A lower bound worked in full for HSiOH⁺, (3e, 3o)

The model geometry is planar Cs, with these bond lengths in Å: Si–O 1.59; O–H1 0.97; Si–H2 1.51. Angles: H1–O–Si 137°, H2–Si–O 111°. Dihedral: H1–O–Si–H2 180°. H is the Coulomb Hamiltonian of 3 electrons in the 3 natural orbitals of a ²A′ CASSCF/def2-SVP solution, with 10 inner orbitals (9 a′, 1 a″) kept full.

Orbitals (Cs labels; main atomic weights; outer means beyond the valence shells):
1 (a″): O 2pπ
2 (a′): on Si; Si 3p 52%, Si 3s 32%
3 (a″): partly outer O p

With E_pq = Σ_σ a†_pσ a_qσ, and leaving out the constant energy of the nuclei and inner orbitals, H = Σ h_pq E_pq + ½ Σ (pq|rs)(E_pq E_rs − δ_qr E_ps). The integrals below, rounded to whole millihartrees (mEh), define this finite model, whose lower bounds say nothing about the continuum. Those not related to them by permutation symmetry are zero.
h₁₁ = −1740, h₂₂ = −1207, h₃₃ = −910, h₁₃ = −198
(11|11) = 672, (22|22) = 438, (33|33) = 528, (11|22) = 274, (11|33) = 569, (22|33) = 300
(12|12) = 4, (13|13) = 159, (23|23) = 13
(11|13) = 198, (12|23) = −4, (13|22) = −7, (13|33) = 147

Enclose its lowest doublet energy E by a trial state and a certificate short enough to check.

Energy bounds are rounded outwards (lower ones down, upper ones up), and floors on eigenvalues and the certificate's constant are rounded down. Gaps come from the printed energies.

The determinant Φ with occupations |210⟩ has E₀ = 2h₁₁ + h₂₂ + (11|11) + 2(11|22) − (12|12) = −3471. These orthogonal functions have its spin:
E₃₁²Φ/2, with coupling to Φ (13|13) = 159, lies −2h₁₁ + 2h₃₃ − (11|11) + (33|33) − 2(11|22) + 2(22|33) + (12|12) − (23|23) = 1559 above it
On Φ and these, H − E₀ has the lower triangle [0; 159, 1559]. The coefficients 1, −0.1 give E ≤ −3471 − 16.21/1.01 ≤ −3487.04. Full CI, which is numerically exact, gives E ≤ −3487.098, so the correlation energy E₀ − E is 16.098 mEh.

On 3 electrons, H is a sum over pairs of K = (h + h′)/2 + v, where h and h′ act on the pair's two electrons and v is their repulsion. A doublet has on average 1.5 singlet and 1.5 triplet pairs. Each costs at least K's lowest eigenvalue for its spin (the D condition). The normalized pair 11 has 2×(−1740)/2 + 672 = −1068.0, and 12 has (−1740 − 1207)/2 + 274 ± 4. Here are K's blocks, as rounded lower triangles, each with a floor on its eigenvalues that was proved by exact elimination.
Singlet 11, 13, 22, 33: [−1068.0; 140.0, −597.0; 4.0, −5.7, −769.0; 159.0, 67.9, 13.0, −382.0] ≥ −1131.7
Singlet 12, 23: [−1195.5; −110.0, −745.5] ≥ −1221.0
Triplet 12, 23: [−1203.5; 102.0, −771.5] ≥ −1226.4
Triplet 13: −915.0
So E ≥ −1.5×1221.0 − 1.5×1226.4 = −3671.1, a gap of 1143% of the correlation energy.

Holes give the Q condition. The full shell has the Fock elements F₁₁ = −1740 + 672 + 2×274 − 4 + 2×569 − 159 = 455, F₂₂ = −1207 + 438 + 2×274 − 4 + 2×300 − 13 = 362, F₃₃ = −910 + 528 + 2×569 − 159 + 2×300 − 13 = 1184 and F₁₃ = 137, and the energy tr(h + F) = −1856. Its 3 holes have −F for h and the same repulsion, and form 1.5 singlet and 1.5 triplet pairs.
Singlet 11, 13, 22, 33: [217.0; 183.1, −91.5; 4.0, −5.7, 76.0; 159.0, 111.0, 13.0, −656.0] ≥ −695.0
Singlet 12, 23: [−130.5; −79.5, −460.0] ≥ −478.2
Triplet 12, 23: [−138.5; 71.5, −486.0] ≥ −500.2
Triplet 13: −409.5
So E ≥ −1856 − 1.5×695.0 − 1.5×500.2 = −3648.8, a gap of 1004%.

Subtracting squares first does better. Let γ_pq = ⟨E_pq⟩ and Γ_pq,rs = Σ_στ ⟨a†_pσ a†_qτ a_sτ a_rσ⟩ = Γ_qp,sr = Γ_rs,pq in a real state, so that ⟨H⟩ = Σ h_pq γ_pq + ½ Σ (pr|qs) Γ_pq,rs. ‖B‖² is ⟨B†B⟩ summed over any spin components, P†_pq = a†_p↑a†_q↓ + a†_q↑a†_p↓ (one term if p = q), and σ_pq = a†_p σ a_q with Pauli's matrices.
s₁ = ‖P†₁₁ + 0.54P†₁₃ + 0.1P†₃₃‖² = 1.5932 − 1.2916γ₁₁ − 0.3016γ₃₃ − 1.188γ₁₃ + 0.5Γ₁₁,₁₁ + 0.2916Γ₁₃,₁₃ + 0.2916Γ₁₃,₃₁ + 0.005Γ₃₃,₃₃ + 1.08Γ₁₁,₁₃ + 0.1Γ₁₁,₃₃ + 0.108Γ₁₃,₃₃
s₂ = ‖σ₁₃ − 0.1σ₃₁ + 0.01σ₂₂‖² = 0.03γ₁₁ + 0.0003γ₂₂ + 3γ₃₃ − 2.02Γ₁₃,₁₃ − 1.01Γ₁₃,₃₁ − 0.0003Γ₂₂,₂₂ + 0.6Γ₁₁,₃₃ − 0.036Γ₁₂,₂₃ − 0.018Γ₁₂,₃₂

In ⟨H⟩ − 346.6s₁ − 173.1s₂, these coefficients change:
constant: −1.5932×346.6 ≥ −552.21
γ₁₁: −1740 + 1.2916×346.6 − 0.03×173.1 ≈ −1297.52
γ₂₂: −1207 − 0.0003×173.1 ≈ −1207.05
γ₃₃: −910 + 0.3016×346.6 − 3×173.1 ≈ −1324.77
γ₁₃: −396 + 1.188×346.6 ≈ 15.76
Γ₁₁,₁₁: 336 − 0.5×346.6 = 162.7
Γ₁₃,₁₃: 569 − 0.2916×346.6 + 2.02×173.1 ≈ 817.59
Γ₁₃,₃₁: 159 − 0.2916×346.6 + 1.01×173.1 ≈ 232.76
Γ₂₂,₂₂: 219 + 0.0003×173.1 ≈ 219.05
Γ₃₃,₃₃: 264 − 0.005×346.6 ≈ 262.27
Γ₁₁,₁₃: 396 − 1.08×346.6 ≈ 21.67
Γ₁₁,₃₃: 159 − 0.1×346.6 − 0.6×173.1 = 20.48
Γ₁₂,₂₃: −8 + 0.036×173.1 ≈ −1.77
Γ₁₂,₃₂: −14 + 0.018×173.1 ≈ −10.88
Γ₁₃,₃₃: 294 − 0.108×346.6 ≈ 256.57
Sharing each, unrounded, among its equal moments gives new integrals, and a new K.
Singlet 11, 13, 22, 33: [−972.12; 20.90, −260.79; 4.00, −5.66, −768.95; 20.48, 186.99, 13.00, −800.23] ≥ −974.57
Singlet 12, 23: [−974.29; −2.39, −952.91] ≥ −974.56
Triplet 12, 23: [−982.29; 0.62, −978.91] ≥ −982.41
Triplet 13: at least −726.32
So E ≥ −552.21 − 1.5×974.57 − 1.5×982.41 = −3487.68, a gap of 3.6%, and with the short trial state −3487.68 ≤ E ≤ −3487.04.

What each square buys, with the weights optimized afresh each time:
square | E ≥ with those up to it | E ≥ with all but it
s₁ | −3499.4 | −3671.0
s₂ | −3487.7 | −3499.4

A semidefinite program over all squares of aa, a†a† and a†a (DQG) certifies −3487.164 (a gap of 0.41%, in 0.04 s). Adding T1 and T2′, the sums of two squares of cubic operators whose three-electron terms cancel, gives −3487.099 (exact but for rounding).